Quenched free energy of a disordered three-state Potts ladder

Each site of an infinite two-leg ladder has one of three colours. A step adds a rung, with weight u if its colours agree or v if not, times x for each leg along which the colour repeats. Steps are independently of type A with (u, v) = (1, 3) or B with (u, v) = (3, 1), equally likely, and x = 2 throughout. Bound γ = lim ⟨ln Z⟩/N = −βf per step.

Bounds are rounded outwards (lower ones down, upper ones up), as are the least and greatest ratios below. Gaps come from the printed numbers.

The state is the last rung, alike or unlike. From the old state (row) to the new (column), the transfer matrices are A = [6 30; 5 33] and B = [18 10; 15 11].

By Jensen, averaging Z itself bounds γ from above: (1/2)A + (1/2)B = [12 20; 10 22] has the characteristic polynomial λ² − 34λ + 64 and top eigenvalue 32, so γ ≤ 3.4658. Multiplying each type's matrix by some c > 0 only adds ⟨ln c⟩ to γ, but can improve this annealed bound (Morita). Annealing shifts the types' frequencies to 0.583 and 0.417, and c = (5, 7) counters that. It gives [78 110; 65 121], with eigenvalue (199 + √30449)/2 ≈ 186.7482, and subtracting (1/2) ln 5 + (1/2) ln 7 leaves γ ≤ 3.4521. Such weights on runs of 2, 3 and 4 steps give 3.4519651, 3.4519648 and 3.4519648. From below, ln Z is convex in the entries' logarithms, so each entry may be replaced by its geometric mean: [10.3923 17.3205; 8.66025 19.0526] has eigenvalue 27.7128, and γ ≥ 3.3218.

End the product of matrices with the column e = (1, 1), which doesn't change γ. A step M after the k steps W multiplies Z by a weighted mean of the ratios of WMe's components to We's, whatever came earlier. So the mean logarithms of the least and greatest ratio bound γ.
k = 0: Ae = (36, 38): 36 to 38; Be = (28, 26): 26 to 28. So (1/2) ln 36 + (1/2) ln 26 ≤ γ ≤ (1/2) ln 38 + (1/2) ln 28, or 3.420 ≤ γ ≤ 3.485.
k = 1: AAe = (1356, 1434): 113/3 to 717/19; ABe = (948, 998): 499/19 to 79/3; BAe = (1028, 958): 257/7 to 479/13; BBe = (764, 706): 353/13 to 191/7. So (1/4) ln(113/3) + (1/4) ln(499/19) + (1/4) ln(257/7) + (1/4) ln(353/13) ≤ γ ≤ (1/4) ln(717/19) + (1/4) ln(79/3) + (1/4) ln(479/13) + (1/4) ln(191/7), or 3.4504 ≤ γ ≤ 3.4537.
k = 2: AAAe = (51156, 54102): 37.725 to 37.729; AABe = (35628, 37674): 26.271 to 26.275; ABAe = (34908, 36754): 2909/79 to 36.828; ABBe = (25764, 27118): 27.172 to 2147/79; BAAe = (38748, 36114): 37.692 to 37.698; BABe = (27044, 25198): 26.302 to 26.308; BBAe = (28084, 25958): 36.759 to 36.768; BBBe = (20812, 19226): 27.232 to 27.241. The unrounded ratios give 3.45188 ≤ γ ≤ 3.45205.
k = 3: AAAAe = (1929996, 2041146): 37.727 to 37.728; AAABe = (1343988, 1421382): 26.272 to 26.273; AABAe = (1312068, 1387422): 36.826 to 36.828; AABBe = (968124, 1023714): 27.172 to 27.174; ABAAe = (1315908, 1385502): 37.696 to 37.697; ABABe = (918204, 966754): 26.303 to 26.304; ABBAe = (947244, 997034): 36.766 to 36.767; ABBBe = (701652, 738518): 27.233 to 27.234; BAAAe = (1461828, 1362462): 37.726 to 37.727; BAABe = (1018044, 948834): 26.273 to 26.274; BABAe = (995884, 927914): 36.824 to 36.825; BABBe = (734932, 684758): 27.175 to 27.176; BBAAe = (1058604, 978474): 37.694 to 37.695; BBABe = (738772, 682838): 26.305 to 26.306; BBBAe = (765092, 706798): 36.762 to 36.763; BBBBe = (566876, 523666): 27.237 to 27.238. The unrounded ratios give 3.4519607 ≤ γ ≤ 3.4519691.

Gaps are relative to the plain annealed bound's excess over the last row's midpoint, 0.0138.
k | sequences | γ ≥ | γ ≤ | gap | time
3 | 16 | 3.4519607 | 3.4519691 | 0.061% | <0.01 s
4 | 32 | 3.45196450 | 3.45196493 | 0.0031% | <0.01 s
5 | 64 | 3.451964701 | 3.451964723 | 0.00016% | <0.01 s

The periodic chain AB = [558 390; 585 413] grows at 3.4379 per step, below γ. Long pure stretches, with eigenvalues (39 + √1329)/2 and (29 + √649)/2, give 3.4675, above γ.